Casimir bounds for Cr₄Ni as a bow tie

Site 1 is Ni²⁺ (s = 1); sites 2, 3, 4, 5 are Cr³⁺ (s = 3/2). H = Σ J Sᵢ·Sⱼ over 6 bonds (model values, cm⁻¹):
J = 10 on 2–3, 4–5
J = 8 on 1–2, 1–3, 1–4, 1–5
Bound E₀, the lowest of its 768 energies, by splitting H into solvable pieces.

Bounds are rounded outwards (lower ones down, upper ones up). Gaps, the slack and its shares come from the printed numbers.

If H is a sum of pieces, E₀ is at least the sum of their lowest eigenvalues. S(A) sums the spins on the sites A, so S(A)² = Σ s(s+1) + 2Σ Sᵢ·Sⱼ. Two such spins of sizes a and b, coupled to c (written a ⊗ b → c), have S(A)·S(B) = [c(c+1) − a(a+1) − b(b+1)]/2. Images are under the 8 symmetries generated by (4 5), (2 3) and (2 4)(3 5).

Minimizing each bond, E₀ ≥ −4×8×1×(3/2 + 1) − 2×10×(3/2)×(3/2 + 1) = −155. That would need S₁·S(2,3,4,5) = −4×2.5 = −10, below its minimum −7.

A star is a site with some of its neighbours. A linear program shares the couplings among stars:
  3 S₁·S(2,3,4,5) ≥ −3×1×(6 + 1) = −21
  5 S₂·S(1,3) ≥ −5×(3/2)×(5/2 + 1) = −26.25; likewise S₃·S(1,2), S₄·S(1,5) and S₅·S(1,4)
Pairs in several pieces get their full J: 5 + 3 = 8 on 1–2; 2×5 = 10 on 2–3 (and pairs equivalent by symmetry). So E₀ ≥ −21 − 4×26.25 = −126. No weights do better: ⟨Sᵢ·Sⱼ⟩ = −1.75 on 1–2, 1–3, 1–4, 1–5; −3.5 on 2–3, 4–5 obeys all such inequalities at this energy. But it makes S(1,2,3)² = 9.5 + 2×(−2×1.75 − 3.5) = −4.5, below its minimum 0.

Adding triangles:
  4 S(1,2,3)² ≥ 0; likewise S(1,4,5)²
  2 S₂·S₃ ≥ −2×(3/2)×(3/2 + 1) = −7.5; likewise S₄·S₅
Pairs in several pieces get their full J: 8 + 2 = 10 on 2–3 (and pairs equivalent by symmetry). Subtract the squares' s(s+1) terms, 8×2 + 16×3.75 = 76. So E₀ ≥ −2×7.5 − 76 = −91.

S(A)², S(B)² and S(A)·S(B) commute, so mixed pieces are solvable too, bonded or not:
  (16/3) S₁·S(2,3,4,5) + (4/3) S(2,3,4,5)² is least at 1 ⊗ 2 → 1: (16/3)×(−3) + (4/3)×6 = −8
  −(8/3) S(2,3)·S(4,5) + S(2,3)² + S(4,5)² is least at 3 ⊗ 3 → 6: −(8/3)×9 + 12 + 12 = 0
  (8/3) S₁·S(2,3) + (8/3) S(2,3)² is least at 1 ⊗ 1 → 0: (8/3)×(−2) + (8/3)×2 = 0 [2 images]
Pairs in several pieces get their full J: 16/3 + 8/3 = 8 on 1–2; 16/3 + 8/3 + 2 = 10 on 2–3; 8/3 − 8/3 = 0 on 2–4 (and pairs equivalent by symmetry). Subtract the squares' s(s+1) terms, 20×(15/4) = 75. So E₀ ≥ −8 − 75 = −83.

Any state's mean energy bounds E₀ from above. A collinear state with 2, 4 down frustrates 1–3, 1–5 and gives −2×22.5 − 2×12 + 2×12 = −45. In a coupled state Sᵢ acts as gᵢS(A) (projection theorem), with g = 1 at first. Joining A to B adds the energy K times the product S(A)·S(B), where K = Σ J gᵢgⱼ over the bonds between them:
  S₂ with S₃, 3/2 ⊗ 3/2 → 0: product (0 − 3.75 − 3.75)/2 = −3.75, K = 10, energy −37.5.
  S₄ with S₅, 3/2 ⊗ 3/2 → 1: product (2 − 3.75 − 3.75)/2 = −2.75, K = 10, energy −27.5; g scales by 1/2 and 1/2.
  S₁ with S(4,5), 1 ⊗ 1 → 0: product (0 − 2 − 2)/2 = −2, K = 2×8×(1/2) = 8, energy −16.
So E₀ ≤ −37.5 − 27.5 − 16 = −81, with S = 0.

method | certified E₀ | relative gap to −81.000
6 bonds | ≥ −155.000 | 91%
+ 15 stars | ≥ −126.000 | 56%
+ 2 triangles | ≥ −91.000 | 12%
4 pieces as above | ≥ −83.000 | 2.5%
SDP, ⟨O†O⟩ ≥ 0 for O linear in the spins (3 moments, <0.1 s) | ≥ −87.801 | 8.4%
SDP, O quadratic (16 moments, <0.1 s) | ≥ −83.494 | 3.1%
collinear | ≤ −45.000 | 44%
coupled | ≤ −81.000 | 0
diagonalization (blocks ≤ 30, <0.1 s) | −81.0001 to −80.9999 | <0.001%

Uncertified ⟨Sᵢ·Sⱼ⟩, averaged over images, in one of the degenerate ground states (coupled state in brackets): −0.50 (−0.50) on 1–2, −3.25 (−3.25) on 2–3. The last split's slack, −81 + 83 = 2, divides among its pieces by how far their means in that state (from unrounded correlations) exceed their minima:
piece | mean | minimum | share with images
−(8/3) S(2,3)·S(4,5) + S(2,3)² + S(4,5)² | 2.0 | 0 | 100%
(16/3) S₁·S(2,3,4,5) + (4/3) S(2,3,4,5)² | −8 | −8 | 0%
(8/3) S₁·S(2,3) + (8/3) S(2,3)² | 0 | 0 | 0%

Diagonalization finds S = 0 for the ground state. It puts other total spins, led by 1, above −79.001, so at least 1.999 cm⁻¹ higher.